A sum of squares for a compass model on an infinite diamond chain

Each site has a spin ½ with Pauli matrices X, Y, Z, and a string is a product of these. H is the sum of h over all shifts of the site numbers by multiples of 3. Enclose the ground-state energy per cell, e₀, for
  (a) h = −X₁X₂ − Z₁Z₃ − 2X₂X₃ + 3Z₂Z₄ + 3Y₃Y₄
  (b) h = Y₁Y₂ + Z₁Z₃ + X₂X₃ + X₂X₄ + Z₃Z₄
  (c) h = 2X₁X₂ + Z₁Z₃ + X₂X₃ + Z₂Z₄ + 2Y₃Y₄

Bounds are rounded outwards (lower ones down, upper ones up). Unless stated otherwise, percentages come from the rounded numbers as printed.

(a) Giving each term its own lowest eigenvalue, e₀ ≥ −10. The aim is to write the energy as a constant plus squares A†A, whose means cannot be negative. H is unchanged by shifts. Average the ground state over them, and write ≃ between operators that then have equal means. In A†A, two strings with real coefficients leave a cross term only if they commute, and a relative factor i reverses that. Take
  A₁ = 1 − 3X₂X₃ − 2iZ₁X₂Y₃ − 2iX₂Z₃Y₄ + iZ₂Y₄X₅
    A₁†A₁ = 19 − 6X₂X₃ − 12Z₁Z₃ + 12Y₃Y₄ − 6Y₂X₃Y₄X₅
  A₂ = 9 − 5X₂X₃ + 10Z₂Z₄ − 5iZ₂Y₃X₄ − 2iX₂Z₃Y₄ − 3iZ₂Y₄X₅
    A₂†A₂ = 244 − 90X₂X₃ + 180Z₂Z₄ + 120Y₃Y₄ + 30Y₂X₃Y₄X₅ − 60X₄X₅ ≃ 244 − 90X₂X₃ + 180Z₂Z₄ + 120Y₃Y₄ + 30Y₂X₃Y₄X₅ − 60X₁X₂
Let W = 5A₁†A₁ + A₂†A₂, and compare it with the energy term by term:
operator | coefficient in W | in 60h
X₁X₂ | −60 | −60
Z₁Z₃ | 5·(−12) = −60 | −60
X₂X₃ | 5·(−6) − 90 = −120 | −120
Z₂Z₄ | 180 | 180
Y₃Y₄ | 5·12 + 120 = 180 | 180
Y₂X₃Y₄X₅ | 5·(−6) + 30 = 0 | 0
1 | 5·19 + 244 = 339 | 0
So 60h ≃ W − 339. As ⟨W⟩ ≥ 0, e₀ ≥ −5.65.

For an upper bound, take the state (unnormalized, with Z = 1 on ↑), repeated every three sites:
  |↑↓↑⟩ + 4|↓↑↑⟩ + |↓↓↓⟩ on sites 2, 3 and 4, with ⟨X₂⟩ = ⟨X₄⟩ = 0, ⟨Z₃⟩ = 7/9, ⟨Z₄⟩ = 8/9, ⟨X₂X₃⟩ = 4/9, ⟨Z₂Z₄⟩ = −7/9, ⟨Y₃Y₄⟩ = −4/9
A term's mean is the product of its parts' means in the blocks. This gives ⟨h⟩ = −(8/9)·(7/9) − 2·(4/9) + 3·(−7/9) + 3·(−4/9) = −425/81 ≤ −5.2469.

Hence −5.65 ≤ e₀ ≤ −5.2469, a gap of 7.7% of the trial energy's depth below the spectrum's mean (at 0). A ring of 12 sites gives −5.429 (uncertified). Of the unrounded lower bound's slack in that ring, in shares rounded to add up, the squares in turn hold 72%, 28%.

(b) Term by term, e₀ ≥ −5. Average as before. Take
  A₁ = 2 + 3X₂X₃ + iY₁Z₂X₃ − 2iZ₁X₂Y₃
    A₁†A₁ = 18 + 12X₂X₃ + 6Y₁Y₂ + 12Z₁Z₃
  A₂ = 2 + 3Z₃Z₄ + 2iX₂Z₃Y₄ − iZ₃X₄Y₅
    A₂†A₂ = 18 + 12Z₃Z₄ + 12X₂X₄ + 6Y₄Y₅ ≃ 18 + 12Z₃Z₄ + 12X₂X₄ + 6Y₁Y₂
Let W = A₁†A₁ + A₂†A₂:
operator | in W | in 12h
Y₁Y₂ | 6 + 6 = 12 | 12
Z₁Z₃ | 12 | 12
X₂X₃ | 12 | 12
X₂X₄ | 12 | 12
Z₃Z₄ | 12 | 12
1 | 18 + 18 = 36 | 0
So 12h ≃ W − 36. Thus e₀ ≥ −3.

For an upper bound, take these blocks side by side, repeated every six sites:
  3|↑↑↑⟩ + |↑↑↓⟩ − |↑↓↓⟩ − 7|↓↑↑⟩ − 2|↓↑↓⟩ + 7|↓↓↑⟩ + 2|↓↓↓⟩ on sites 1, 2 and 3, with ⟨X₁⟩ = −50/117, ⟨Z₁⟩ = −95/117, ⟨X₂⟩ = −12/13, ⟨Z₃⟩ = 97/117, ⟨Y₁Y₂⟩ = −14/39, ⟨Z₁Z₃⟩ = −83/117, ⟨X₂X₃⟩ = −62/117
  3|↑↑↑⟩ − |↑↑↓⟩ − |↑↓↓⟩ + 6|↓↑↑⟩ − 2|↓↑↓⟩ + 7|↓↓↑⟩ − 2|↓↓↓⟩ on sites 4, 5 and 6, with ⟨X₄⟩ = 11/26, ⟨Z₄⟩ = −41/52, ⟨X₅⟩ = 47/52, ⟨Z₆⟩ = 21/26, ⟨Y₄Y₅⟩ = −21/52, ⟨Z₄Z₆⟩ = −35/52, ⟨X₅X₆⟩ = −29/52
The terms of h and of its shift by 3 give e₀ ≤ [−14/39 − 83/117 − 62/117 + (−12/13)·(11/26) + (97/117)·(−41/52) − 21/52 − 35/52 − 29/52 + (47/52)·(−50/117) + (21/26)·(−95/117)]/2 ≤ −2.6595.

Hence −3 ≤ e₀ ≤ −2.6595, a gap of 13% of the trial energy's depth below the spectrum's mean (at 0). A ring of 12 sites gives −2.742. The squares hold 45%, 55%.

(c) Term by term, e₀ ≥ −7. Average as before. Take
  A₁ = 4 + 6X₂X₃ − 4iZ₁X₂Y₃ + 3iX₂Z₃Y₄
    A₁†A₁ = 77 + 48X₂X₃ + 48Z₁Z₃ + 36Y₃Y₄
  A₂ = 10 + 4Z₂Z₄ + 5Y₃Y₄ + 8X₄X₅
    A₂² = 205 + 80Z₂Z₄ + 100Y₃Y₄ + 160X₄X₅ ≃ 205 + 80Z₂Z₄ + 100Y₃Y₄ + 160X₁X₂
Let W = 5A₁†A₁ + 3A₂²:
operator | in W | in 240h
X₁X₂ | 3·160 = 480 | 480
Z₁Z₃ | 5·48 = 240 | 240
X₂X₃ | 5·48 = 240 | 240
Z₂Z₄ | 3·80 = 240 | 240
Y₃Y₄ | 5·36 + 3·100 = 480 | 480
1 | 5·77 + 3·205 = 1000 | 0
So 240h ≃ W − 1000. Thus e₀ ≥ −25/6 ≥ −4.1667.

For an upper bound, start from the uniform mixture with X₁X₂ = X₂X₃ = −1, repeated every three sites. With c = cos θ and s = sin θ, U = exp(iθG/2) has U†PU = cP + i·sPG if P anticommutes with G. Apply U, with all its repeats, in turn for
  G = Y₃Z₄X₅, c₁ = 4/5, s₁ = −3/5
  G = Z₁X₂Y₃, c₂ = 40/41, s₂ = 9/41
  G = Y₂X₃Z₄, c₃ = 40/41, s₃ = 9/41
Only products of the fixed strings have nonzero means in the starting state, so ⟨X₁X₂⟩ = −c₁c₂c₃² = −51200/68921, ⟨Z₁Z₃⟩ = −c₁s₂c₃ = −288/1681, ⟨X₂X₃⟩ = −c₁c₂c₃ = −1280/1681, ⟨Z₂Z₄⟩ = −c₁c₂s₃ = −288/1681, ⟨Y₃Y₄⟩ = s₁c₂ = −24/41. This gives ⟨h⟩ = 2·(−51200/68921) − 288/1681 − 1280/1681 − 288/1681 + 2·(−24/41) ≤ −3.7605.

Hence −4.1667 ≤ e₀ ≤ −3.7605, a gap of 11% of the trial energy's depth below the spectrum's mean (at 0). A ring of 12 sites gives −3.842. The squares hold 52%, 48%.